A wire network of five cells at flux 1/3 per square

· · 1 · ·
· 2 2 2 2
· 3 4 2 2
3 3 5 2 ·

Equal digits mark the unit squares of one cell, and thin wires follow the cells' outlines. With f = 1/3 flux quanta per square, bound the lowest eigenvalue λ of (−i d/ds − a)², where a is the vector potential along a wire and junctions are Kirchhoff. In a superconductor, λ sets the Little–Parks shift of Tc.

Bounds are rounded outwards (lower ones down, upper ones up). Percentages come from the printed bounds.

From the picture's lower left corner, the junctions are at A(2, 3), B(3, 3), C(1, 2), D(2, 2), E(2, 1), F(3, 1), G(2, 0), H(3, 0). A ring of length P whose flux is δ from an integer costs at least (2πδ/P)². Share out each wire's kinetic energy among rings:

cells enclosed | wires | P | flux | level | share | share×level ≥
1 | AB AB′ | 4 | 1/3 | π²/36 | 1/6 | 0.0456
2, 4 | AB AC BH CD DE EF FH | 14 | 8/3 | π²/441 | 2/3 | 0.0149
3, 4 | CD CG DF EF EG | 10 | 4/3 | π²/225 | 1/6 | 0.0073
3, 5 | CD CG DE EF FH GH | 10 | 4/3 | π²/225 | 1/6 | 0.0073
4, 5 | DE DF EG FH GH | 6 | 2/3 | π²/81 | 1/6 | 0.0203
1, 2, 3, 4, 5 | AB′ AC BH CG GH | 18 | 13/3 | π²/729 | 1/3 | 0.0045

No wire's shares may exceed 1 in all, and each wire collects share×level from every ring through it. The phase θ is for later.

wire | cells beside it | ℓ | θ = 2πf∫x dy | share used | cost per probability
AB | 1, 2 | 1 | 0 | 5/6 | 0.0456 + 0.0149 = 0.0605
AB′ | 1 | 3 | −2π/3 | 1/2 | 0.0456 + 0.0045 = 0.0501
AC | 2 | 2 | −2π/3 | 1 | 0.0149 + 0.0045 = 0.0194
BH | 2 | 7 | −28π/3 | 1 | 0.0149 + 0.0045 = 0.0194
CD | 2, 3 | 1 | 0 | 1 | 0.0149 + 0.0073 + 0.0073 = 0.0295
CG | 3 | 5 | −2π/3 | 2/3 | 0.0073 + 0.0073 + 0.0045 = 0.0191
DE | 3, 4 | 1 | −4π/3 | 1 | 0.0149 + 0.0073 + 0.0203 = 0.0425
DF | 2, 4 | 2 | −2π | 1/3 | 0.0073 + 0.0203 = 0.0276
EF | 4, 5 | 1 | 0 | 1 | 0.0149 + 0.0073 + 0.0073 = 0.0295
EG | 3, 5 | 1 | −4π/3 | 1/3 | 0.0073 + 0.0203 = 0.0276
FH | 2, 5 | 1 | −2π | 1 | 0.0149 + 0.0073 + 0.0203 = 0.0425
GH | 5 | 1 | 0 | 2/3 | 0.0073 + 0.0203 + 0.0045 = 0.0321

The cheapest wire bounds the whole, so λ ≥ 0.0191, set by CG. From above, London's trial state has constant modulus. If its phase winds (0, 3, 1, 0, 0) times around the cells, its loop currents 2πj obey Kirchhoff's equations, with lengths as resistances and winding − flux as the source:

4j₁ − j₂ = −1/3
−j₁ + 14j₂ − j₃ − 2j₄ − j₅ = 3 − 7/3
−j₂ + 8j₃ − j₄ − j₅ = 1 − 1
−2j₂ − j₃ + 4j₄ − j₅ = −1/3
−j₂ − j₃ − j₄ + 4j₅ = −1/3

Thus j ≈ (−0.07925, 0.01632, −0.02585, −0.10994, −0.11320), and Σj×(right side) ≈ 0.11168. Times 4π², over the total length 26, this gives λ ≤ 0.1696. The windings (0, 2, 1, 1, 0) give the next-lowest value, 0.2266.

Solving on each wire gives an exact count. The levels below k² number Σ⌊kℓ/π⌋ plus the negative pivots of the Hermitian matrix with diagonal Σ cot kℓ and off-diagonals −Σexp(iθ)/sin kℓ.

Here every kℓ is below π, so only the pivots count.

k | pivots, A to H | count
0.3061 | 5.35, 1.71, 3.54, 4.64, 7.12, 5.92, 3.22, 0.0024 | 0
0.3062 | 5.35, 1.71, 3.54, 4.64, 7.12, 5.91, 3.22, −0.0067 | 1

The count gives 0.093697 ≤ λ ≤ 0.093759. The rings reach 20% of that upper bound, and London's exceeds it by 81%.

The three methods at this and other fields:

flux f | rings' bound, best shares | λ | London's bound | windings
1/12 | 0.0160 | 0.0325 to 0.0326 | 0.0359 | (0, 1, 0, 0, 0)
1/6 | 0.0326 | 0.0600 to 0.0601 | 0.0795 | (0, 1, 1, 0, 0)
1/4 | 0.0259 | 0.0677 to 0.0678 | 0.0887 | (0, 2, 1, 0, 0)
1/3 | 0.0193 | 0.093697 to 0.093759 | 0.170 | (0, 3, 1, 0, 0)
5/12 | 0.0219 | 0.103 to 0.104 | 0.234 | (0, 3, 1, 0, 1)
1/2 | 0.0454 | 0.115 to 0.116 | 0.302 | (0, 4, 1, 0, 1)